Casimir bounds for a Heisenberg magnet on a graph of six sites and seven bonds

Site i has spin sᵢ and spin vector Sᵢ (ħ = 1). Enclose the lowest eigenvalue E₀ of
  (a) H = −S₁·S₂ + 3S₁·S₃ + 2S₂·S₄ + 3S₃·S₄ + 3S₃·S₅ − S₄·S₅ + 2S₅·S₆, with all spins 1/2
  (b) H = 2S₁·S₂ − S₁·S₃ − S₂·S₄ + 2S₃·S₄ + 2S₃·S₅ + 2S₄·S₅ + 2S₅·S₆, with all spins 1/2
  (c) H = S₁·S₂ + 2S₁·S₃ + 4S₂·S₄ + S₃·S₄ + S₃·S₅ + 4S₄·S₅ + S₅·S₆, with all spins 1/2

Bounds are rounded outwards (lower ones down, upper ones up). Percentages come from the rounded numbers as printed.

(a) Giving each term its own lowest eigenvalue, E₀ ≥ −41/4. Larger blocks can do better, and the addition of angular momenta solves some of them.

If the spins of two groups of sites add up to p ≥ q, the scalar product of their spin vectors is at least −q(p + 1). Allowing stars (a site with some of its neighbours), write H as the sum of the left sides in
  −S₁·S₂ ≥ −1/4
  −S₄·S₅ ≥ −1/4
  2S₂·S₄ ≥ −2·(1/2)·(3/2) = −3/2
  2S₅·S₆ ≥ −3/2
  3S₃·(S₁ + S₄ + S₅) ≥ −3·(1/2)·(5/2) = −15/4
So E₀ ≥ −29/4 = −7.25. Allowing fully connected groups gains nothing. Allowing bipartite blocks (two groups with every bond between them) gains nothing.

For an upper bound, take 3a − b − c, where a = (1,3)(2,4)(5,6), b = (1,6)(2,4)(3,5), c = (1,6)(2,5)(3,4) are products of singlets (↑↓ − ↓↑)/√2. Between two of them, Sᵢ·Sⱼ is −3/4 or 3/4 times the overlap if their bonds link i to j in an odd or even number of steps, and otherwise 0. So
  ⟨a|H|a⟩ = (3/4)(−3 − 2 − 2) = −21/4
  ⟨a|b⟩ = −1/2, ⟨a|H|b⟩ = (−3/8)(−3 − 2 − 3 − 2) = 15/4
  ⟨a|c⟩ = −1/4, ⟨a|H|c⟩ = (−3/16)(1 − 3 − 2 − 3 − 3 − 1 − 2) = 39/16
  ⟨b|H|b⟩ = (3/4)(−2 − 3) = −15/4
  ⟨b|c⟩ = 1/2, ⟨b|H|c⟩ = (3/8)(−2 − 3 − 3 − 1) = −27/8
  ⟨c|H|c⟩ = (3/4)(−3) = −9/4
and ⟨H⟩ = [9·(−21/4) − 6·(15/4) − 6·(39/16) − 15/4 + 2·(−27/8) − 9/4]/[9 − 6·(−1/2) − 6·(−1/4) + 1 + 2·(1/2) + 1] = −259/44 ≤ −5.8863.

Hence −7.25 ≤ E₀ ≤ −5.8863, a gap of 23% of the trial energy's depth below the spectrum's mean (at 0). Numerically (uncertified) E₀ ≈ −5.9687, so the lower bound has 94% of the slack.

(b) Term by term, E₀ ≥ −8.

Allowing stars, write H as the sum of the left sides in
  −S₁·S₃ ≥ −1/4
  −S₂·S₄ ≥ −1/4
  2S₁·S₂ ≥ −3/2
  2S₃·S₄ ≥ −3/2
  2S₅·(S₃ + S₄ + S₆) ≥ −2·(1/2)·(5/2) = −5/2
So E₀ ≥ −6.

Over all pairs of a group with total spin S, Σ Sᵢ·Sⱼ = [S(S+1) − Σ sᵢ(sᵢ+1)]/2. Allowing fully connected groups, write H as the sum of the left sides in
  −S₁·S₃ ≥ −1/4
  −S₂·S₄ ≥ −1/4
  2S₁·S₂ ≥ −3/2
  2S₅·S₆ ≥ −3/2
  2[S₃·S₄ + S₃·S₅ + S₄·S₅] ≥ 2(3/4 − 3·(3/4))/2 = −3/2
So E₀ ≥ −5. Allowing bipartite blocks gains nothing.

For an upper bound, take 4a − b, where a = (1,2)(3,4)(5,6), b = (1,4)(2,3)(5,6). So
  ⟨a|H|a⟩ = (3/4)(−2 − 2 − 2) = −9/2
  ⟨a|b⟩ = −1/2, ⟨a|H|b⟩ = (−3/8)(−2 − 1 − 1 − 2 − 2) = 3
  ⟨b|H|b⟩ = (3/4)(−2) = −3/2
and ⟨H⟩ = [16·(−9/2) − 8·3 − 3/2]/[16 − 8·(−1/2) + 1] = −65/14 ≤ −4.6428.

Hence −5 ≤ E₀ ≤ −4.6428, a gap of 7.7% of the trial energy's depth below the spectrum's mean (at 0). Numerically E₀ ≈ −4.6562, so the lower bound has 96% of the slack.

(c) Term by term, E₀ ≥ −21/2.

Allowing stars, write H as the sum of the left sides in
  S₁·S₃ ≥ −(1/2)·(3/2) = −3/4
  S₂·S₄ ≥ −3/4
  S₁·(S₂ + S₃) ≥ −(1/2)·2 = −1
  2S₄·(S₂ + S₅) ≥ −2·(1/2)·2 = −2
  S₄·(S₂ + S₃ + S₅) ≥ −(1/2)·(5/2) = −5/4
  S₅·(S₃ + S₄ + S₆) ≥ −5/4
The shared terms add up: 1 + 1 = 2 for S₁·S₃; 1 + 2 + 1 = 4 for S₂·S₄; 2 + 1 + 1 = 4 for S₄·S₅. So E₀ ≥ −7. Allowing fully connected groups gains nothing. Allowing bipartite blocks gains nothing.

For an upper bound, take 4a − 3b + c, where a = (1,3)(2,4)(5,6), b = (1,3)(2,6)(4,5), c = (1,2)(3,4)(5,6). So
  ⟨a|H|a⟩ = (3/4)(−2 − 4 − 1) = −21/4
  ⟨a|b⟩ = −1/2, ⟨a|H|b⟩ = (−3/8)(−2 − 4 − 4 − 1) = 33/8
  ⟨a|c⟩ = 1/2, ⟨a|H|c⟩ = (3/8)(−1 − 2 − 4 − 1 − 1) = −27/8
  ⟨b|H|b⟩ = (3/4)(−2 − 4) = −9/2
  ⟨b|c⟩ = −1/4, ⟨b|H|c⟩ = (−3/16)(−1 − 2 − 4 − 1 + 1 − 4 − 1) = 9/4
  ⟨c|H|c⟩ = (3/4)(−1 − 1 − 1) = −9/4
and ⟨H⟩ = [16·(−21/4) − 24·(33/8) + 8·(−27/8) + 9·(−9/2) − 6·(9/4) − 9/4]/[16 − 24·(−1/2) + 8·(1/2) + 9 − 6·(−1/4) + 1] = −355/58 ≤ −6.1206.

Hence −7 ≤ E₀ ≤ −6.1206, a gap of 14% of the trial energy's depth below the spectrum's mean (at 0). Numerically E₀ ≈ −6.1338, so the lower bound has 98% of the slack.